Ground-state phase diagram of the Blume–Capel model on the garnet lattice

The infinite garnet lattice has sites (0,2,−3), (−1,0,−2), (3,0,−2), (0,−2,−1), (2,−3,0), (−2,−1,0), (2,1,0), (−2,3,0), (0,2,1), (−3,0,2), (1,0,2), (0,−2,3), repeated with periods (4,4,4), (4,−4,4) and (−4,4,4), with metric R² = x² + y² + z². Each site has a spin S = 0 or ±1, and H = Σ J SᵢSⱼ + Σ D Sᵢ², counting each pair once, with couplings labelled by symmetry class.

class | R² | example | pairs per site
1 | 6 | (2,1,0) to (0,2,1) | 2
2 | 14 | (−2,−1,0) to (0,2,1) | 4

Bound the ground-state energy per site, E₀, for all real J₁, J₂ and D.

With spatial averages Q = ⟨S²⟩ and C = ⟨SᵢSⱼ⟩, the energy per site is E = DQ + 2J₁C₁ + 4J₂C₂. An inequality that holds in every state of a small cluster can be averaged over all the cluster's symmetry images. That makes it a linear constraint on these moments in any configuration, periodic or not. Below, a, b, c, … are the values on a cluster's sites, in order, and brackets give the classes of their pairs.

On the pair a (2,1,0), b (0,2,1) [in class 1], the integer N = a−b has ⟨N⟩ = 0 and ⟨N²⟩ = 2Q − 2C₁, so N(N−1) ≥ 0 gives L₁ = Q − C₁ ≥ 0.
On the equilateral triangle a (2,1,0), b (0,2,1), c (1,0,2) [all pairs in class 1], a² + b² + c² + 2ab + 2ac + 2bc ≥ 0 in all 3³ states, so L₂ = Q + 2C₁ ≥ 0.
On (−2,−1,0), (0,2,1), (1,0,2) [bc in class 1; ab, ac in 2], −ab − ac + bc ≥ −1 in all 3³ states, so L₃ = 1 + C₁ − 2C₂ ≥ 0.
On the sites of L₃, ab + ac + bc ≥ −1 in all 3³ states, so L₄ = 1 + C₁ + 2C₂ ≥ 0.
On the sites of L₂, ab + ac + bc ≥ −1 in all 3³ states, so L₅ = 1 + 3C₁ ≥ 0.
On the sites of L₃, a² + c² − ab − 2ac + bc ≥ 0 in all 3³ states, so L₆ = 2Q + C₁ − 3C₂ ≥ 0.
On the sites of L₃, a² + c² + ab + 2ac + bc ≥ 0 in all 3³ states, so L₇ = 2Q + C₁ + 3C₂ ≥ 0.

These, with the obvious 1 − Q ≥ 0, enclose a polytope with 7 vertices. As E is linear, its least value at a vertex bounds E₀ from below.

vertex | k with Lₖ = 0 | Q | C₁ | C₂ | E
I | 1, 3, 6 | 1 | 1 | 1 | 2J₁ + 4J₂ + D
II | 1, 4, 7 | 1 | 1 | −1 | 2J₁ − 4J₂ + D
III | 3, 5 | 1 | −1/3 | 1/3 | (4J₂ + 3D − 2J₁)/3
IV | 4, 5 | 1 | −1/3 | −1/3 | (3D − 2J₁ − 4J₂)/3
V | 2, 3, 5, 6 | 2/3 | −1/3 | 1/3 | (4J₂ + 2D − 2J₁)/3
VI | 2, 4, 5, 7 | 2/3 | −1/3 | −1/3 | (2D − 2J₁ − 4J₂)/3
VII | 1, 2, 6, 7 | 0 | 0 | 0 | 0

Periodic structures realize these:
I: S = −1 everywhere.
II: S = −1 at (−1,0,−2), (0,−2,−1), (−2,−1,0), (2,5,0), (5,0,2), (0,2,5); otherwise S = +1, with periods (4,4,4), (4,−4,4), (−4,4,4) (12-site cell).
III: S = −1 at (−1,0,−2), (2,1,0), (−2,3,0), (5,0,2), (0,−2,3), (0,2,5); otherwise S = +1, with periods (4,4,4), (4,−4,4), (−4,4,4) (12-site cell).
IV: S = −1 at (−2,−1,0), (2,1,0), (−2,3,0), (2,5,0), (0,−2,3); otherwise S = +1, with periods (4,4,4), (4,−4,4), (−4,4,4) (12-site cell).
V: S = −1 where 3x + y ≡ 5, 7 mod 8; S = +1 for 1, 3; otherwise S = 0 (12-site cell).
VI: S = −1 where x ≡ 0 mod 4; S = +1 for 1, 3; otherwise S = 0 (12-site cell).
VII: S = 0 everywhere.

As all 7 are realized, the bound is always exact. A realized vertex is a ground state wherever no adjacent vertex (in brackets) is lower:
I: J₂ ≤ 0 (II), J₁ + J₂ ≤ 0 (III), 8J₁ + 8J₂ + D ≤ 0 (V), 2J₁ + 4J₂ + D ≤ 0 (VII).
II: J₂ ≥ 0 (I), J₂ ≥ J₁ (IV), 8J₂ ≥ 8J₁ + D (VI), 4J₂ ≥ 2J₁ + D (VII).
III: J₁ + J₂ ≥ 0 (I), J₂ ≤ 0 (IV), D ≤ 0 (V).
IV: J₁ ≥ J₂ (II), J₂ ≥ 0 (III), D ≤ 0 (VI).
V: 8J₁ + 8J₂ + D ≥ 0 (I), D ≥ 0 (III), J₂ ≤ 0 (VI), J₁ ≥ 2J₂ + D (VII).
VI: 8J₁ + D ≥ 8J₂ (II), D ≥ 0 (IV), J₂ ≥ 0 (V), J₁ + 2J₂ ≥ D (VII).
VII: 2J₁ + 4J₂ + D ≥ 0 (I), 2J₁ + D ≥ 4J₂ (II), 2J₂ + D ≥ J₁ (V), D ≥ J₁ + 2J₂ (VI).

The last table starts from the box in which each moment has its own range, and admits the Lₖ by cluster size. It counts the region's vertices and those that a structure realizes. The searches whose results were kept took 0.05 s, with candidate clusters and inequalities already listed.

inequalities | vertices | realized | relative volume
none | 8 | 2 | 5.79
up to 2 sites | 8 | 2 | 4.34
up to 3 sites | 7 | 7 | 1.00